Stretching zero-point energy of NNO

Consider the 2 bonds of NNO, leaving out all other motion: 1 is N–N (1.121 Å, a = 2.47 Å⁻¹); 2 is N–O (1.183 Å, a = 2.72 Å⁻¹). With Δrᵢ a bond's extension and aᵢ its Morse parameter, let xᵢ = aᵢΔrᵢ ∈ ℝ, pᵢ = −i∂/∂xᵢ and yᵢ = 1 − exp(−xᵢ). Wilson's kinetic matrix and B3LYP/def2-TZVPP force constants, rounded and without couplings under 0.4%, give symmetric matrices g and f. In cm⁻¹, H = p·gp + y·fy, with

p·gp = 14.7p₁² + 16.7p₂² − 16p₁p₂,
y·fy = 82000y₁² + 42200y₂² + 9500y₁y₂.

Bound its lowest eigenvalue E. All claims are about this model, not about experiment.

Bounds, including any figure marked "at least" or "at most", are rounded outwards (lower ones down, upper ones up); within lower bounds, ε and d·η/2 are rounded up, and the bonds' energies down, while the full N is shrunk slightly. The percentages below come from the printed numbers.

Uncoupled, each bond would be a Morse oscillator with energy √(gᵢᵢfᵢᵢ) − gᵢᵢ/4, in all 1094.232 + 835.313 = 1929.545. Since |2gᵢⱼpᵢpⱼ| ≤ ε(gᵢᵢpᵢ² + gⱼⱼpⱼ²) for ε = |gᵢⱼ|/√(gᵢᵢgⱼⱼ), and likewise for f, paying for the cross terms leaves the shares (0.489, 0.489) of the gᵢᵢ and (0.919, 0.919) of the fᵢᵢ. So E ≥ 734.2 + 560.72 = 1294.92, and with one quantum in bond 2 the next level is at least 2404.11.

Completing a square with any vector field F(x) gives p·gp ≥ div F − F·g⁻¹F. Take F = N(y − η) for a matrix N with diagonal d, so that div F = Σdᵢ(1 − yᵢ), and put η = f⁻¹d/2. What remains is a quadratic form, and

E ≥ tr N − d·η/2 whenever f − Nᵀg⁻¹N ⪰ 0.

For N = diag(825.8, 586.6) that matrix has the pivots 19300, 9.68, and E ≥ 1412.4 − 3.81. The choice N = √(gf) makes the matrix vanish. Its trace is half the sum of the harmonic frequencies 1343.3, 2352.0, which before their rounding is at least 1847.68. It has d = (1059.32, 788.36) and η = (0.00596, 0.00867), whose unrounded values give d·η/2 ≤ 6.58. A rounded version that passes the test exactly is N = [1059.32, −144.92; −312.11, 788.35], which gives 1841.09.

From above, take the product of exp(−bᵢ(1 − mᵢ)xᵢ + bᵢyᵢ), with b = (74.69, 50.27) and means ⟨y⟩ = m = (0.00616, 0.00925). Its energy is 961.46 (kinetic) + 961.41 (variances) + 7.26 (m·fm). Ritz's method multiplies it by polynomials in y. Each distance below is to the best opposite bound, 1841.365 or 1841.408, relative to the anharmonic correction 6.58.

method | bound | distance | time
N diagonal | ≥ 1408.59 | 6580% | 20 ms
N full (4 entries) | ≥ 1841.10 | 4.7% | <1 ms
degree 0 (1 function) | ≤ 1930.2 | 1350% | 10 ms
degree 2 (6 functions) | ≤ 1846.4 | 77% | 10 ms
degree 4 (15 functions) | ≤ 1841.77 | 6.2% | 10 ms
degree 6 (28 functions) | ≤ 1841.433 | 1.0% | 10 ms
degree 8 (45 functions) | ≤ 1841.408 | 0.65% | 10 ms

Temple's inequality, with the variance 23.45 at degree 8 and the next level's bound 2404.11, gives E ≥ 1841.365. That beats the full N. So 1841.365 ≤ E ≤ 1841.408 for NNO, and the uncoupled value is too high by at least 88.

Relative to the diagonal, bonds 1 and 2 are coupled by −0.511 in g and 0.081 in f, and their y's have correlation −0.307 in the Ritz state. Ignoring it costs at most 440 from below (N diagonal) and at most 89 from above (a product).

Gaps and ratios use the printed bounds unless stated. Intermediate decimals and uncertified values are each rounded from full precision. The final lower bound is from Temple's inequality. The rounded N that is printed proves less.